Delsarte–Yudin bounds for 112 pure states on ℂP⁵ with the Riesz repulsion 1/r⁵

N = 112 pure states of a system with 6 levels act as classical particles. Unit vectors x and y have the distance r = √(1 − |⟨x,y⟩|²). The energy E sums 1/r⁵ over all 6216 pairs, and E₀ is its minimum.

Bounds are rounded outwards (lower ones down, upper ones up). Gaps come from the printed bounds.

With t = |⟨x,y⟩|², a pair has f(t) = 1/(1 − t)^(5/2). The zonal polynomials of ℂP⁵ are P₁ = (6t − 1)/5, P₂ = (28t² − 14t + 1)/15, P₃ = (120t³ − 108t² + 24t − 1)/35, P₄ = (495t⁴ − 660t³ + 270t² − 36t + 1)/70, … By the addition theorem, each structure factor S_k = 1 + (1/56) Σ_pairs P_k(t) is a sum of squares. For h = Σ c_k P_k,
E = 6272 c₀ − 56 h(1) + Σ_pairs (f − h) + 56 Σ_(k≥1) c_k S_k,
so E₀ ≥ 6272 c₀ − 56 h(1) if h ≤ f and c₁, c₂, … ≥ 0.

Where should h touch f? The uniform moments are ⟨t^j⟩ = 1/6, 1/21, 1/56, … If S₁ to S_m vanished, a particle's 111 partners would have Σ t^j = 112⟨t^j⟩ − 1 = 53/3, 13/3, 1, … up to j = m. Rule m, the Gauss or Radau quadrature for these sums, puts w partners at each root t of a polynomial. As f's derivatives are nonnegative, its Hermite interpolant there is an h ≤ f. Each has c_k ≥ 0, and proves E₀ ≥ 56 Σ w f. The last column is the rule's own 1 + Σ w P_(m+1)(t), which no real configuration can make negative. All entries are calculated from the unrounded t and w.
m | polynomial | t (w) | f(t) | lower bound | S_(m+1)
1 | 333t − 53 | 0.159 (111) | 1.542 | 9587 | −2.8
2 | t(53t − 13) | 0 (38.97), 0.245 (72.03) | 1.000, 2.021 | 10333.6 | 0.22
At m = 3, 152t² − 31t − 1 has a root outside (0, 1). Rule 2 has S₄ = 2.0, S₅ = 0.39, S₆ = 1.2, S₇ = 0.97, S₈ = 1.0, and nothing negative up to k = 14, so by duality those degrees add nothing.

For an explicit h of degree 2, round the nodes to 0, 0.25, 0.25 (doubled where h is tangent). Calculated unrounded and shown to 5 decimals, f's divided differences are
order 0: 1, 2.0528, 2.0528
order 1: 4.2112, 6.84267
order 2: 10.52586
h = 1 + 4.2112t + 10.52586t(t − 0.25)
= 1 + 1.57974t + 10.52586t²
= 1.76452 + 5.70222 P₁ + 5.63886 P₂.
Here f − h = t(t − 0.25)² f⁽³⁾(ξ)/6 ≥ 0, h(1) = 13.1056 and E₀ ≥ 10333.

The best of 445 numerical descents has, numerically, 42 kinds of site, with t from 0 to 0.377. Its verified energy gives 10333.6 ≤ E₀ ≤ 10359.1. Random positions average 12432, so the correlation energy (the amount that the upper bound saves) is 2073. Relative to the correlation energy, the gap is 37% at degree 1 and 1.2% at 2.

Of the remaining gap of 25.5, Σ (f − h) supplies 50.4% (all shares are uncertified, and from unrounded values). Here the trial's pairs are assigned to the relaxed optimum's nearest shell in t:
r | partners, relaxed | partners, trial | share of gap
0.869 | 72.0 | 71.36 | 34.1%
1.000 | 39.0 | 39.64 | 16.3%
The S_k supply 49.6%. Forbidding P_k at degree 2 adds the last column to the relative gap. A 0 means zero within the solvers' tolerance.
k | c_k | relaxed S_k | trial S_k | share of gap | loss
1 | 5.66 | 0 | 0.0051 | 6.4% | 199%
2 | 5.53 | 0 | 0.036 | 43.2% | 36%

No slack term can exceed the gap, so a ground state has every r ≥ 0.49 (by interval bounds on the last f − h; the trial's least is 0.789) and S₁ ≤ 25.5/(56c₁) ≤ 0.081.